An infinite chain with unequal bonds of SrS, with a cell of 11.6 bohr and model ions

The chain runs along x with period a = 11.6 bohr, and each cell holds Sr at (0, 0, 0) and S at (0.4, 0, 0), given as (x/a, y, z) with y and z in bohr. The atoms are clamped model ions, with Z = 2, r_c = 1.95 for Sr, and Z = 6, r_c = 0.8 for S. They repel as point charges, and attract an electron by −Z[erf(2r/r_c + 2) + erf(2r/r_c − 2)]/2r. Electrons, N = 8 per cell, move in all of three-dimensional space with kinetic energy p²/2 and repulsion 1/r (atomic units). Bound the ground-state energy per cell, e, in the limit of long periodic supercells. Then do the same for a second geometry (zigzag chain), with N = 8. That chain runs along x with period a = 8.8 bohr, and each cell holds Sr at (0, 1.3, 0) and S at (1/2, −1.3, 0), given as (x/a, y, z) with y and z in bohr.

Bounds are rounded outwards (lower ones down, upper ones up). Gaps, percentages and bounds on energy differences come from the printed numbers.

From below. Replace the repulsion by erf(r/s)/r with s = 1.8, which is smaller and has a positive Fourier transform. Its energy then lies above its tangent at any reference charge (Onsager). Neutralize each ion by Gaussian clouds ∝ exp(−r²/w²), with the charges Sr 2 (w = 3.8); S 6 (w = 1.4). The electrons become independent, and a cloud of charge q adds q erf(r/√(w² + s²))/r to its ion's potential, which makes it short-ranged:

r | 0.5 | 1 | 2 | 3 | 5
Sr | 0.46 | 0.36 | −0.030 | −0.17 | −0.037
S | 1.2 | −1.8 | −0.64 | −0.13 | −0.0023

The constants per cell are −N/(s√π) = −2.508 for the electrons' self-energy, −7.989 for the clouds', and 0.405 from the leftover repulsions Σqq′ erfc(d/√(w² + w′² + s²))/d between sites at distance d. They come from these pairs, at unrounded d:

pair | d | number per cell | energy
Sr–S | 4.640 | 1 | 0.359
Sr–S | 6.960 | 1 | 0.045
Sr–Sr | 11.60 | 1 | 0.001
others | – | – | 3×10⁻⁹

Neumann walls can only lower the levels, so cut space at a centred tube of cross-section 10 × 10. Outside it the potential exceeds −0.040, so nothing there lies below the Fermi level, −0.185. Each screened ion's potential is negative from the walls on, so adding its mirror images lowers the potential inside and makes it periodic. Those bands are certified with 4562 cosine and plane waves, where a Schur complement for the others costs 0.0030, and on 14 k-points, where concavity in k costs 0.0015. With both allowances they sum to at least −2.512, and the occupied ones, with all but the farthest waves' part of that complement, are:

band | parity | near k = 0 | sampled range | electrons | energy
1 | even in y, even in z | −0.680 | about −0.680 | 2 | −1.361
2 | even in y, even in z | −0.203 | −0.206 to −0.203 | 2 | −0.409
3 | even in y, odd in z | −0.185 | about −0.185 | 2 | −0.370
4 | odd in y, even in z | −0.185 | about −0.185 | 2 | −0.370
The energies total −2.510. Concavity, the farthest waves and rounding take off another 0.002.

From above. Take Bloch orbitals that vanish on the walls (3889 waves, periodic parts frozen around each of 5 k-points). Confining the electric field to the tube can only raise its energy (Thomson), which bounds the electrostatics by an Ewald sum over mirror images, whose cores only repel. The freezing damps exchange at separation r by no more than a factor 1 − (r/31)², and what lies beyond is negative and dropped.

trial state | kinetic | ions and Hartree ≤ | exchange ≤ | e ≤ | time
unpolarized | 3.689 | −11.529 | −2.285 | −10.12 | 9 s

The lower bound depends on the clouds as follows, each with its own s. The sums list the three constants in the order above, and gaps are relative to the trial state's exchange energy.

clouds | s | constants + bands | e ≥ | gap to −10.12, over 2.285 | time
points (w = 0) | 2.3 | −1.962 − 9.812 + 0.011 − 2.103 | −13.87 | 164% | 17 s
Sr 2 (w = 3.8); S 6 (w = 1.4) | 1.8 | −2.508 − 7.989 + 0.405 − 2.512 | −12.61 | 109% | 17 s

At fixed clouds, s trades two losses, measured here in the best trial state: the dropped repulsion erfc(r/s)/r, mirror images included, and the energy of the density's fluctuations about its mean.

s | dropped repulsion | fluctuations | constants + bands | e ≥
0.81 | 0.268 | 3.51 | −5.572 − 9.910 + 0.320 − 0.434 | −15.60
1.3 | 0.681 | 1.65 | −3.472 − 8.983 + 0.354 − 0.933 | −13.04
1.8 | 1.24 | 0.914 | −2.508 − 7.989 + 0.405 − 2.512 | −12.61
2.2 | 1.75 | 0.618 | −2.052 − 7.251 + 0.458 − 4.223 | −13.07
2.7 | 2.39 | 0.405 | −1.672 − 6.442 + 0.536 − 6.299 | −13.88

The walls can also be moved in. The spreads are the electrons' uncertified rms y and z.

tube | potential outside ≥ | e ≥ (Neumann) | spread | e ≤ (Dirichlet) | spread
6 × 6 | −0.34 | −13.57 | some at the floor | −9.09 | 1.11, 1.11
8 × 8 | −0.11 | −12.72 | 1.37, 1.37 | −9.93 | 1.29, 1.29
10 × 10 | −0.040 | −12.61 | 1.33, 1.33 | −10.12 | 1.41, 1.41

So −12.61 ≤ e ≤ −10.12, a gap of 0.311 per electron. Per cell it is 109% of the trial exchange energy and 25% of the upper bound's size. Narrowing the tube to 6 × 6 costs 0.96 below and 1.03 above, and there the proved floor outside, which is not sharp, limits the Fermi level. At s = 1.8 the two losses make up 49.8% and 36.7% of the gap, and the band sum's allowances 0.2%, which leaves 13.3% for the rest.

The second chain. With s = 1.8 and the clouds Sr 2 (w = 3.7); S 6 (w = 1.4), the pair terms include 0.452 from 2 Sr–S at 5.111 and 0.011 from 1 Sr–Sr at 8.800. In a tube of 13 × 10, the floor outside is −0.038 and the bands fill to −0.189:

band | parity | near k = 0 | sampled range | electrons | energy
1 | even in z | −0.690 | −0.690 to −0.689 | 2 | −1.380
2 | even in z | −0.207 | −0.225 to −0.207 | 2 | −0.433
3 | even in z | −0.200 | −0.200 to −0.197 | 2 | −0.396
4 | odd in z | −0.194 | −0.194 to −0.189 | 2 | −0.384
The energies total −2.593. Concavity, the farthest waves and rounding take off another 0.002.

trial state | kinetic | ions and Hartree ≤ | exchange ≤ | e ≤ | time
unpolarized | 3.641 | −11.555 | −2.260 | −10.17 | 5 s

clouds | s | constants + bands | e ≥ | gap to −10.17, over 2.260 | time
points (w = 0) | 2.3 | −1.962 − 9.812 + 0.008 − 2.106 | −13.88 | 164% | 14 s
Sr 2 (w = 3.7); S 6 (w = 1.4) | 1.8 | −2.508 − 7.998 + 0.463 − 2.595 | −12.64 | 109% | 12 s

s | dropped repulsion | fluctuations | constants + bands | e ≥
0.81 | 0.263 | 3.53 | −5.572 − 9.921 + 0.354 − 0.429 | −15.57
1.3 | 0.669 | 1.67 | −3.472 − 8.994 + 0.398 − 0.938 | −13.01
1.8 | 1.22 | 0.928 | −2.508 − 7.998 + 0.463 − 2.595 | −12.64
2.2 | 1.72 | 0.629 | −2.052 − 7.260 + 0.531 − 4.328 | −13.11
2.7 | 2.35 | 0.415 | −1.672 − 6.450 + 0.633 − 6.431 | −13.92

tube | potential outside ≥ | e ≥ (Neumann) | spread | e ≤ (Dirichlet) | spread
9 × 6 | −0.34 | −13.48 | some at the floor | −9.56 | 1.70, 1.12
11 × 8 | −0.11 | −12.71 | 1.80, 1.34 | −10.05 | 1.80, 1.30
13 × 10 | −0.038 | −12.64 | 1.77, 1.31 | −10.17 | 1.86, 1.41

So −12.64 ≤ e ≤ −10.17, a gap of 0.309 per electron. Per formula unit, the second energy minus the first lies between −2.52 and 2.44, though the upper bounds alone differ by −0.05.